Zero-point energy of ClSN with the exact kinetic energy

In ClSN, let ρ₁ and ρ₂ be the vectors from the central S to Cl and N, in units of 2.195 and 1.448 Å, and θ the angle between them. Put uᵢ = 1/|ρᵢ|, zᵢ = 1 − uᵢ and d = cos θ + 0.471. With the commonest isotopes and the centre of mass removed, in cm⁻¹,

H = −0.1001∇₁² − 0.5742∇₂² − (0.3308∇₁ + 0.5015∇₂)² + V₁ + V₂ + (0.1001u₁² + 0.5742u₂²)(41900d² − 12600d³) + W,
V₁ = 171000z₁² − 236000z₁³ + 10000000z₁⁶,
V₂ = 581000z₂² − 616000z₂³ + 10000000z₂⁶,
W = 48000z₁z₂ + 7600z₁u₂d − 11000z₂u₂d.

The potential was fitted to B3LYP/def2-TZVPP gradients near equilibrium, except for the sixth powers, which were added to keep each Vᵢ above most of its quadratic term. The rounded numbers define H. Bound the lowest of its levels E₀ ≤ E₁ ≤ … with zero angular momentum. All claims are about this model, not about experiment.

Bounds, including any figure marked "at least", are rounded outwards (lower ones down, upper ones up), and the coefficients of inequalities in the safe direction. Gaps and percentages come from the printed bounds.

Three steps lead to a solvable operator below H. The term with the sum of gradients is the central S atom's kinetic energy, which is nonnegative and is dropped. By Sturm's theorem V₁ ≥ 139000z₁² and V₂ ≥ 466000z₂². And completing squares, 48000z₁z₂ ≥ −27400z₁² − 21100z₂², 7600z₁u₂d ≥ −6800z₁² − 3700·0.5742u₂²d² and −11000z₂u₂d ≥ −14300z₂² − 3700·0.5742u₂²d²; the bend on the other bond is lowered by the same 7400d², to match.

At zero angular momentum ψ depends only on the lengths ρᵢ and on c = cos θ, and on ρ₁ρ₂ψ each −∇ᵢ² acts as −∂²/∂ρᵢ² + uᵢ²L², with L² = −∂_c(1 − c²)∂_c. What is left therefore separates, since both bonds see the same angular operator L² + 34500d² − 12600d³. Its lowest levels λ are at least 162.85 and 488.8, as found in Legendre polynomials with the potential among high degrees replaced by its minimum.

Each bond is then a Kratzer problem k(−∂²/∂ρ² + λu²) + Dz², with levels D(1 − g/n²) for g = D/k and n = v + ½ + √(g + λ + ¼), v = 0, 1, …. For S–Cl, k = 0.1001 and D = 139000 − 27400 − 6800 = 104800, so g ≈ 1046950 and the lowest has n − √g ≈ 0.579697 and an energy of at least 118.64. For S–N, k = 0.5742 and D = 466000 − 21100 − 14300 = 430600, so g ≈ 749913 and the lowest has n − √g ≈ 0.594166 and an energy of at least 590.28. Adding the two bonds' energies at the same λ, for quanta (v₁, v₂, angular), gives E₀ ≥ 708.92 from (0, 0, 0), E₁ ≥ 913.12 from (1, 0, 0), E₂ ≥ 928.15 from (0, 0, 1) and E₃ ≥ 1116.72 from (2, 0, 0) (200 ms).

That bound on E₀ is 320 under the best upper bound below, or 31% of E₀. In the best trial state below (uncertified), the central atom's kinetic energy accounts for 174 of it, the lowered stretching curves for 84 and the cross terms for 51; the other 11 is gained by relaxing the state.

Temple's inequality needs a bound on E₁ above E₀ ≈ 1029.3, and 913.12 is below it. Call the separable operator H₀. The levels of H₀ + t(H − H₀) rise with t, so a lower bound at one t holds at all larger t, and for H. If at some t a level's Ritz value is under the known bound on the next, Lehmann's method bounds that level and all lower ones from below. Starting from the separable state (3, 0, 0), with 520 functions (31 s):

t | known | Ritz value of the level beneath, at this t | new bounds
0.24 | E₆ ≥ 1319.73 | 1308.3 | E₅ ≥ 1308.3
0.26 | E₅ ≥ 1308.3 | 1287.6 | E₄ ≥ 1287.6
0.3 | E₄ ≥ 1287.6 | 1271.5 | E₃ ≥ 1271.4
0.64 | E₃ ≥ 1271.4 | 1256.6 | E₂ ≥ 1256.5
0.86 | E₂ ≥ 1256.5 | 1247.3 | E₁ ≥ 1247.2

Now take ρ₁^904.2 exp(−903ρ₁) ρ₂^840 exp(−839ρ₂) (1 − cos θ)^100(1 + cos θ)^36 times a polynomial in ρ₁, ρ₂ and cos θ. All integrals are rational multiples of its norm (4.2 s). The Ritz energy ε is an upper bound, and with E₁ ≥ 1247.2 and the variance σ², Temple's lower bound is ε − σ²/(1247.2 − ε), provided that the denominator is positive.

degree | functions | ε | σ² | Temple's bound | gap/E₀
0 | 1 | 1042 | 15730 | 964 | 7.6%
2 | 10 | 1030.0 | 1390 | 1023.5 | 0.63%
4 | 35 | 1029.29 | 73.20 | 1028.94 | 0.034%
6 | 84 | 1029.260 | 3.017 | 1029.245 | 0.0015%
8 | 165 | 1029.25864 | 0.1592 | 1029.25790 | 7.2×10⁻⁵%
10 | 286 | 1029.25860 | 0.01309 | 1029.25853 | 6.8×10⁻⁶%

So 1029.25853 ≤ E₀ ≤ 1029.25860 for ClSN. The harmonic frequencies of this H are 1380.33, 414.37 and 270.66, and half their sum, 1032.68, is too high by at least 3.4. The best state has ⟨z₁⟩ = 0.00205, ⟨z₂⟩ = 0.00227 and ⟨d⟩ = 3.0×10⁻⁵, uncertified.

Gaps and ratios use the printed bounds unless stated. Intermediate decimals and uncertified values are each rounded from full precision. The final lower bound is the row of degree 10.